Ising network of five spins with a staggered mode

With Pauli matrices X, Y, Z, and no cut-off on the quanta, whose energy is the unit,
H = h + a†a + gV(a + a†), g = 0.3,
h = 0.25(Z₁ + Z₂ + Z₃ + Z₄ + Z₅) + 0.25(Z₁Z₂ + Z₁Z₄ + Z₂Z₃ + Z₂Z₅ + Z₃Z₄ + Z₃Z₅),
V = X₁ − X₂ + X₃ − X₄ + X₅.
Enclose the lowest energy E.

Bounds, which may include a small safety margin, are rounded outwards (lower ones down, upper ones up). Gaps come from the printed numbers.

h has the lowest level −1.250. With |A|² = A†A, dropping |a + gV|² leaves h − 0.09V² ≥ −2.576, where
V² = 5 − 2(X₁X₂ − X₁X₃ + X₁X₄ − X₁X₅ + X₂X₃ − X₂X₄ + X₂X₅ + X₃X₄ − X₃X₅ + X₄X₅).
The bound ignores the commutators
C = [h, V] = 0.5i(Y₁ − Y₂ + Y₃ − Y₄ + Y₅) + 0.5i(Y₁Z₂ − Z₁Y₂ + Y₁Z₄ − Z₁Y₄ − Y₂Z₃ + Z₂Y₃ − Y₂Z₅ + Z₂Y₅ + Y₃Z₄ − Z₃Y₄ + Y₃Z₅ + Z₃Y₅),
D = [V, C] = −Z₁ − Z₂ − Z₃ − Z₄ − Z₅ − 2(Y₁Y₂ + Z₁Z₂ + Y₁Y₄ + Z₁Z₄ + Y₂Y₃ + Z₂Z₃ + Y₂Y₅ + Z₂Z₅ + Y₃Y₄ + Z₃Z₄ − Y₃Y₅ + Z₃Z₅),
C†C = 4.25 + Z₁ + Z₄ + Z₅ + 1.5(Z₂ + Z₃) − 0.5(X₁X₂ + Y₁Y₂ + X₁X₄ + Y₁Y₄ − Z₁Z₅ + X₂X₃ − Z₂Z₃ + X₂X₅ − Z₂Z₅ + X₃X₄ + Y₃Y₄ − X₃X₅ − Z₃Z₅ − Z₄Z₅) + 1.5(Y₁Y₃ + Y₂Y₄) + Z₁Z₃ + Y₁Y₅ − Y₂Y₃ + Z₂Z₄ − Y₂Y₅ + Y₃Y₅ − Y₄Y₅ − 0.5(Y₁Y₂Z₃ + Z₁Y₂Y₃ + Y₁Y₂Z₄ + Y₁Z₂Y₄ + Y₁Y₂Z₅ + Z₁Y₂Y₅ + Y₁Z₃Y₄ + Z₁Y₃Y₄ − Y₁Y₃Z₅ − Y₁Z₃Y₅ − Y₁Z₄Y₅ + Z₁Y₄Y₅ + Y₂Y₃Z₄ + Z₂Y₃Y₄ − Y₂Y₄Z₅ + Z₂Y₄Y₅ + Y₃Y₄Z₅ − Y₃Z₄Y₅) + Y₁Z₂Y₃ + Z₁Y₂Y₄ + Y₁Z₂Y₅ + Y₁Y₃Z₄ + Y₂Z₃Y₄ − Y₂Y₃Z₅ − Y₂Z₃Y₅ + Z₂Y₃Y₅ − Z₃Y₄Y₅ − 0.5(Y₁Y₂Z₃Z₄ + Y₁Z₂Z₃Y₄ + Z₁Y₂Y₃Z₄ + Z₁Z₂Y₃Y₄ − Y₁Z₂Y₃Z₅ − Y₁Z₂Z₃Y₅ + Z₁Y₂Y₃Z₅ + Z₁Y₂Z₃Y₅ + Y₁Y₂Z₄Z₅ − Y₁Z₂Z₄Y₅ − Z₁Y₂Y₄Z₅ + Z₁Z₂Y₄Y₅ − Y₁Y₃Z₄Z₅ − Y₁Z₃Z₄Y₅ + Z₁Y₃Y₄Z₅ + Z₁Z₃Y₄Y₅ + Y₂Y₃Z₄Z₅ − Y₂Z₃Y₄Z₅ − Z₂Y₃Z₄Y₅ + Z₂Z₃Y₄Y₅) + Y₁Z₂Y₃Z₄ + Z₁Y₂Z₃Y₄.

Eigenstates have ⟨[H, Va]⟩ = ⟨(C − V)a − gV²⟩ = 0. Adding cg times this and its adjoint turns the square into |a + g(1 − c)V − gcC|², and leaves h − g²[(1 + c²)V² − c(1 − c)D + c²C†C]. Its lowest level, a lower bound on E for any c, is at least −2.560 at c = 0.03, −2.552 at 0.05, −2.545 at 0.1, −2.553 at 0.15 and −2.578 at 0.2 (near the best of eleven values tried, 20 ms in all). For c = 0.1 the operator is
h − 0.0909V² + 0.0081D − 0.0009C†C.

The adiabatic bound works with the coordinate q = (a + a†)/2 instead. The zero-point energy of an oscillator of frequency κ gives a†a ≥ (1 − κ²)q² − (1 − κ)/2, and what is left can be minimized at each q. The lowest level of h + 0.6qV is concave in q, so it lies above its chords, and its slope is at most 3 in size. At q = 0, ±0.25, …, ±1.75 it is at least −1.251, −1.419, −1.926, −2.574, −3.265, −3.976, −4.698, −5.426. With κ = 0.1 the worst piece is −0.366 − 2.888q + 0.99q² − 0.45, at q ≈ 1.459, so E ≥ −2.923. A finer and wider grid gives −2.922 at κ = 0.1, and a coherent state at q = 1.4375 gives E ≤ −2.450.

Ritz gives −1.618 with 1 quantum, −1.973 with 2, −2.343 with 4 and −2.4646 with 8. From below, E ≥ x if every 32×32 pivot Fₙ = h + n − x − (n + 1)g²VFₙ₊₁⁻¹V is positive, where a completed square shows Fₙ ≥ n/2 for large n. With that and Ritz at 23 quanta, E is in [−2.4664871, −2.4664870] (70 ms). Relative to the shift from h's level (≈ 1.22) the gaps are 9.0% (square), 6.4% (commutator) and 37% (adiabatic).

uncertified means | h | V² | D | C†C
lowest level at c = 0 | −0.60 | 21.94 | 7.19 | 3.40
at c = 0.1 | −0.55 | 22.52 | 6.37 | 3.51
Ritz state, with ⟨a†a⟩ ≈ 2.0 | −0.39 | 23.45 | 4.01 | 6.42

As g varies, with the lower bounds on the left:
g | square | commutator (c) | adiabatic (κ) | E | coherent state
0.075 | −1.281 | −1.274 (0.25) | −1.301 (0.9) | [−1.267, −1.266] | −1.249
0.15 | −1.406 | −1.379 (0.2) | −1.476 (0.55) | [−1.339, −1.338] | −1.249
0.225 | −1.785 | −1.743 (0.15) | −2.017 (0.2) | [−1.647, −1.646] | −1.573
0.3 | −2.576 | −2.545 (0.1) | −2.922 (0.1) | [−2.467, −2.466] | −2.450
0.45 | −5.223 | −5.207 (0.05) | −5.655 (0.05) | [−5.171, −5.170] | −5.165
0.6 | −9.094 | −9.085 (0.03) | −9.561 (0.05) | [−9.065, −9.064] | −9.062